At which order in the interaction does each density-matrix bound fail? H₂AlSH, (8e, 8o)

The model geometry is Cs, with these bond lengths in Å: Al–S 2.22; Al–H1, Al–H2 1.59; S–H3 1.35. Angles: H1–Al–S 120°, H3–S–Al 93°. Dihedral: H1–Al–S–H3 90°. H is the Coulomb Hamiltonian of 8 electrons in the 8 active orbitals of a ¹A′ CASSCF/def2-SVP solution, with 12 inner orbitals (9 a′, 3 a″) kept full. The orbitals listed are the canonical Hartree–Fock orbitals of this H. This finite model is defined by its integrals in double precision, and its lower bounds say nothing about the continuum.

Orbitals (Cs labels; main atomic weights; outer means beyond the valence shells):
1 (a′): σ(Al–S, Al–H, S–H); Al 3s 31%, S 3p 28%, H1/H2 1s 24%
2 (a′): σ(S–H3); S 3p 41%, H3 1s 20%, H1/H2 1s 16%
3 (a′): σ(Al–S); S 3p 62%, H1/H2 1s 14%
4 (a″): σ(Al–H); H1/H2 1s 63%, Al 3p 35%
5 (a′): σ*(S–H3); S 3p 33%, H3 1s 30%, non-valence 12%
6 (a′): σ*(Al–H); H1/H2 1s 35%, Al 3s 31%
7 (a′): outer
8 (a″): σ*(Al–H); Al 3p 51%, H1/H2 1s 35%, non-valence 11%

The determinant Φ with occupations |22220000⟩ lies at −641.0131 hartree. E is H's lowest singlet eigenvalue, in millihartree (mEh) from there, and −E will be called the correlation energy. Now let F be Φ's Fock operator and H(λ) = F + λ(H − F), with integrals again in double precision. E(λ) is its lowest singlet eigenvalue minus ⟨Φ|H(λ)|Φ⟩. How do the lower bounds on E(λ)/λ² depend on λ?

Energy bounds are rounded outwards (lower ones down, upper ones up). The gaps and percentages that follow come from the printed numbers, and are rounded up where marked ≤.

⟨H⟩ is linear in the one- and two-electron density matrices (the moments), so its minimum under conditions that every state obeys is a lower bound, here certified in interval arithmetic. The minimizing moments are called the optimum. With annihilators a, occupations n = a†a and their total N, ⟨B†B⟩ ≥ 0 for any linear combination B of monomials aa (D), a†a† (Q) or a†a (G). For aaa (T1) or a†aa (T2), the three-electron terms cancel in ⟨B†B + BB†⟩ ≥ 0. The moments are spin-invariant, and obey the sum rules ⟨X(N − 8)⟩ = ⟨XS_z⟩ = 0 for X = 1 or a†a.

The orbital energies are −574, −523, −435, −433, 335, 438, 630, 704 mEh. As λ → 0, E/λ² tends to the MP2 energy. In it, moving electrons i,j → a,b gives −c(x² + y² − xy)/Δ, with the repulsion integrals x = (i,a|j,b) and y = (i,b|j,a), the rise Δ in orbital energies, and c = 1, 2 or 4 orderings of the indices. The largest terms are:
2,3 → 5,7: (2,5|3,7) = 23 and (2,7|3,5) = −21, so −4×(23² + 21² + 23×21)/1923 = −3.0
2,2 → 5,5: (2,5|2,5) = 69, so −69²/1716 = −2.8
4,4 → 6,6: (4,6|4,6) = 66, so −66²/1742 = −2.5
1,4 → 6,8: (1,6|4,8) = 39 and (1,8|4,6) = 34, so −4×(39² + 34² − 39×34)/2149 = −2.5
4,4 → 8,8: (4,8|4,8) = 70, so −70²/2274 = −2.2
1,3 → 5,7: (1,5|3,7) = 27 and (1,7|3,5) = −7, so −4×(27² + 7² + 27×7)/1974 = −2.0
3,3 → 7,7: (3,7|3,7) = 64, so −64²/2130 = −1.9
From unrounded integrals, all terms add up to −39.07 (uncertified).

Bounds on E/λ², from above by the numerically exact full-CI state Ψ, with each gap as a share of that correlation energy. Pauli caps each spin orbital at one electron, and – was not solved.
λ | weight of Φ | upper | D+Pauli | DQ | DG | DQG | DQG+T1 | DQG+T1+T2
1/32 | 0.99998 | −39.432 | −74445 (188693%) | −162.1 (311%) | −42.00 (6.5%) | −40.830 (3.5%) | −39.695 (0.67%) | –
1/16 | 0.99992 | −39.802 | −37331 (93692%) | −160.0 (302%) | −42.40 (6.5%) | −41.214 (3.5%) | −40.060 (0.65%) | –
1/8 | 0.9997 | −40.5654 | −18772 (46176%) | −155.9 (284%) | −43.23 (6.6%) | −42.007 (3.6%) | −40.815 (0.62%) | −40.5656 (≤ 0.00050%)
1/4 | 0.9985 | −42.1874 | −9491 (22397%) | −148.5 (252%) | −44.99 (6.6%) | −43.695 (3.6%) | −42.423 (0.56%) | −42.1879 (0.0012%)
1/2 | 0.9930 | −45.8792 | −4853 (10478%) | −136.5 (198%) | −49.05 (6.9%) | −47.554 (3.7%) | −46.118 (0.52%) | −45.8818 (0.0057%)
1 | 0.959 | −55.7824 | −2550 (4471%) | −132.3 (137%) | −60.20 (7.9%) | −58.00 (4.0%) | −56.169 (0.69%) | −55.8012 (0.034%)
2 | 0.527 | −99.343 | −1461 (1371%) | −917 (823%) | −118.63 (19%) | −107.98 (8.7%) | −101.83 (2.5%) | −99.884 (0.54%)
−1/2 | 0.9962 | −34.0797 | −7460 (21790%) | −269 (689%) | −36.32 (6.6%) | −35.310 (3.6%) | −34.453 (1.1%) | −34.0808 (0.0032%)
−1 | 0.988 | −30.2549 | −4136 (13571%) | −1526 (4944%) | −32.41 (7.1%) | −31.503 (4.1%) | −30.787 (1.8%) | −30.2603 (0.018%)
seconds at λ = 1 | – | – | 0.1 | 0.1 | 0.2 | 0.2 | 0.6 | 4.4

If a gap in E goes as λᵖ, then doubling λ multiplies the gap in E/λ² by 2ᵖ⁻².
conditions | λ | p
D+Pauli | 1/32 to 1/16 | 2 + log₂(37291.198/74405.568) = 1.0
DQ | 1/32 to 1/16 | 2 + log₂(120.198/122.668) = 2.0
DG | 1/32 to 1/16 | 2 + log₂(2.598/2.568) = 2.0
DQG | 1/32 to 1/16 | 2 + log₂(1.412/1.398) = 2.0
DQG+T1 | 1/32 to 1/16 | 2 + log₂(0.258/0.263) = 2.0
DQG+T1+T2 | 1/2 to 1 | 2 + log₂(0.0188/0.0026) = 4.9
To judge by these couplings: D+Pauli fails already at first order; DQ, DG, DQG and DQG+T1 get the second-order (MP2) term wrong; DQG+T1+T2 has an error that falls much faster than λ².

An eigenvalue is the least value of a condition's mean square over B with coefficients of norm 1. These are uncertified, like the moments below (– if above −10⁻⁵).
λ | 1/8 | 1/4 | 1/2 | 1 | 2 | −1/2 | −1
G at the DQ optimum | −0.0054 | −0.020 | −0.076 | −0.34 | −3.0 | −0.19 | −3.0
T1 at the DQG optimum | −0.00003 | −0.00012 | −0.00052 | −0.0027 | −0.052 | −0.00035 | −0.0011
T2 at the DQG optimum | −0.00005 | −0.00020 | −0.00096 | −0.0062 | −0.071 | −0.00062 | −0.0022

At λ = 1/4, the DQ optimum violates G, for example on orbitals 5 [σ*(S–H3)] and 7 [outer]. Take B₁ = a†₇↑a₅↓ and B₂ = a†₅↑a₇↓.
rounded mean of | Ψ | DQ
B₁†B₁ = n₅↓(1−n₇↑) = n₅↓ − n₅↓n₇↑ | 0.0005 | −0.0003
B₂†B₂ = (1−n₅↑)n₇↓ = n₇↓ − n₅↑n₇↓ | 0.0002 | −0.0003
B₁†B₂ = a†₅↓a₇↑a†₅↑a₇↓ = −a†₅↑a†₅↓a₇↓a₇↑ | −0.0002 | −0.0017
The last column's −0.0003 for B₁ is already impossible, and the cross term makes it worse. For B = B₁ + B₂, ⟨B†B⟩ = −0.0003 − 0.0003 − 2×0.0017 = −0.0040, against 0.0003 in Ψ.

At λ = 1/4, the DQG optimum violates T1, for example on orbitals 1 [σ(Al–S, Al–H, S–H)], 2 [σ(S–H3)], 4 [σ(Al–H)] and 6, 8 [σ*(Al–H)]. Take B₁ = a₆↓a₂↑a₁↑ and B₂ = a₈↓a₄↑a₂↑ (braces are anticommutators).
rounded mean of | Ψ | DQG
{B₁†, B₁} = n₁↑n₂↑n₆↓ + (1−n₁↑)(1−n₂↑)(1−n₆↓) = 1 − n₁↑ − n₂↑ − n₆↓ + n₁↑n₂↑ + n₁↑n₆↓ + n₂↑n₆↓ | 0.000283 | 0.000249
{B₂†, B₂} = n₂↑n₄↑n₈↓ + (1−n₂↑)(1−n₄↑)(1−n₈↓) | 0.000076 | 0.000012
{B₁†, B₂} = −[n₂↑ + (1−n₂↑)]a†₁↑a†₆↓a₈↓a₄↑ = −a†₁↑a†₆↓a₈↓a₄↑ | 0.000097 | 0.000096
In the last column the cross term's size exceeds the Cauchy–Schwarz limit √(0.000249×0.000012) = 0.000055. For B = B₁ − 2B₂, ⟨B†B + BB†⟩ = 0.000249 + 4×0.000012 − 4×0.000096 = −0.000087, against 0.000199 in Ψ.

At λ = 1/4, the DQG optimum violates T2, for example on orbitals 1 [σ(Al–S, Al–H, S–H)], 2 [σ(S–H3)], 3 [σ(Al–S)] and 4 [σ(Al–H)]. Take B₁ = a†₂↓a₄↑a₁↑, B₂ = a†₃↓a₄↑a₃↑ and B₃ = a†₁↓a₄↑a₂↑.
rounded mean of | Ψ | DQG
{B₁†, B₁} = n₁↑(1−n₂↓)n₄↑ + (1−n₁↑)n₂↓(1−n₄↑) = n₂↓ − n₁↑n₂↓ + n₁↑n₄↑ − n₂↓n₄↑ | 0.000320 | 0.000297
{B₂†, B₂} = n₃↑(1−n₃↓)n₄↑ + (1−n₃↑)n₃↓(1−n₄↑) | 0.000165 | 0.000125
{B₃†, B₃} = (1−n₁↓)n₂↑n₄↑ + n₁↓(1−n₂↑)(1−n₄↑) | 0.000146 | 0.000041
{B₁†, B₂} = [n₄↑ + (1−n₄↑)]a†₁↑a†₃↓a₃↑a₂↓ = a†₁↑a†₃↓a₃↑a₂↓ | 0.000039 | 0.000043
{B₁†, B₃} = −[n₄↑ + (1−n₄↑)]a†₁↑a†₁↓a₂↓a₂↑ = −a†₁↑a†₁↓a₂↓a₂↑ | −0.000109 | −0.000105
{B₂†, B₃} = [n₄↑ + (1−n₄↑)]a†₁↓a†₃↑a₃↓a₂↑ = a†₁↓a†₃↑a₃↓a₂↑ | 0.000039 | 0.000043
For B = B₁ − B₂ + 2B₃, the last column gives ⟨B†B + BB†⟩ = 0.000297 + 0.000125 + 4×0.000041 − 2×0.000043 − 4×0.000105 − 4×0.000043 = −0.000092, against 0.000399 in Ψ.

At λ = 2, the DQ optimum violates G, for example on orbitals 5 [σ*(S–H3)], 7 [outer] and 8 [σ*(Al–H)]. Take B₁ = a†₈↑a₇↓ and B₂ = a†₈↑a₅↓.
rounded mean of | Ψ | DQ
B₁†B₁ = n₇↓(1−n₈↑) = n₇↓ − n₇↓n₈↑ | 0.045 | 0.013
B₂†B₂ = n₅↓(1−n₈↑) = n₅↓ − n₅↓n₈↑ | 0.147 | −0.077
B₁†B₂ = (1 − n₈↑)a†₇↓a₅↓ | 0.017 | −0.527
The last column's −0.077 for B₂ is already impossible, and the cross term makes it worse. For B = B₁ + B₂, ⟨B†B⟩ = 0.013 − 0.077 − 2×0.527 = −1.118, against 0.226 in Ψ.

At λ = −1, the DG optimum violates Q, for example on orbitals 1 [σ(Al–S, Al–H, S–H)], 2 [σ(S–H3)], 3 [σ(Al–S)], 5 [σ*(S–H3)] and 7 [outer]. Take B₁ = a†₇↑a†₇↓, B₂ = a†₅↑a†₅↓, B₃ = a†₃↑a†₃↓ and B₄ = a†₁↑a†₂↓.
rounded mean of | Ψ | DG
B₁†B₁ = (1−n₇↑)(1−n₇↓) = 1 − n₇↑ − n₇↓ + n₇↑n₇↓ | 0.99578 | 0.99586
B₂†B₂ = (1−n₅↑)(1−n₅↓) = 1 − n₅↑ − n₅↓ + n₅↑n₅↓ | 0.99349 | 0.99407
B₃†B₃ = (1−n₃↑)(1−n₃↓) = 1 − n₃↑ − n₃↓ + n₃↑n₃↓ | 0.00142 | 0.00182
B₄†B₄ = (1−n₁↑)(1−n₂↓) = 1 − n₁↑ − n₂↓ + n₁↑n₂↓ | 0.00062 | 0.00120
B₁†B₂ = a₇↓a₇↑a†₅↑a†₅↓ = a†₅↑a†₅↓a₇↓a₇↑ | 0.00152 | 0.00206
B₁†B₃ = a₇↓a₇↑a†₃↑a†₃↓ = a†₃↑a†₃↓a₇↓a₇↑ | 0.02420 | 0.03108
B₁†B₄ = a₇↓a₇↑a†₁↑a†₂↓ = a†₁↑a†₂↓a₇↓a₇↑ | 0.00358 | −0.00163
B₂†B₃ = a₅↓a₅↑a†₃↑a†₃↓ = a†₃↑a†₃↓a₅↓a₅↑ | 0.02372 | 0.02812
B₂†B₄ = a₅↓a₅↑a†₁↑a†₂↓ = a†₁↑a†₂↓a₅↓a₅↑ | 0.01413 | 0.02045
B₃†B₄ = a₃↓a₃↑a†₁↑a†₂↓ = a†₁↑a†₂↓a₃↓a₃↑ | 0.00038 | −0.00036
For B = B₁ + B₂ − 22B₃ − 15B₄, the last column gives ⟨B†B⟩ = 0.99586 + 0.99407 + 484×0.00182 + 225×0.00120 + 2×0.00206 − 44×0.03108 + 30×0.00163 − 44×0.02812 − 30×0.02045 − 660×0.00036 = −0.26207, against 0.43011 in Ψ.

The DQ gap is 17 times the DG gap with repulsion (λ = 1), and 694 times it with attraction (λ = −1).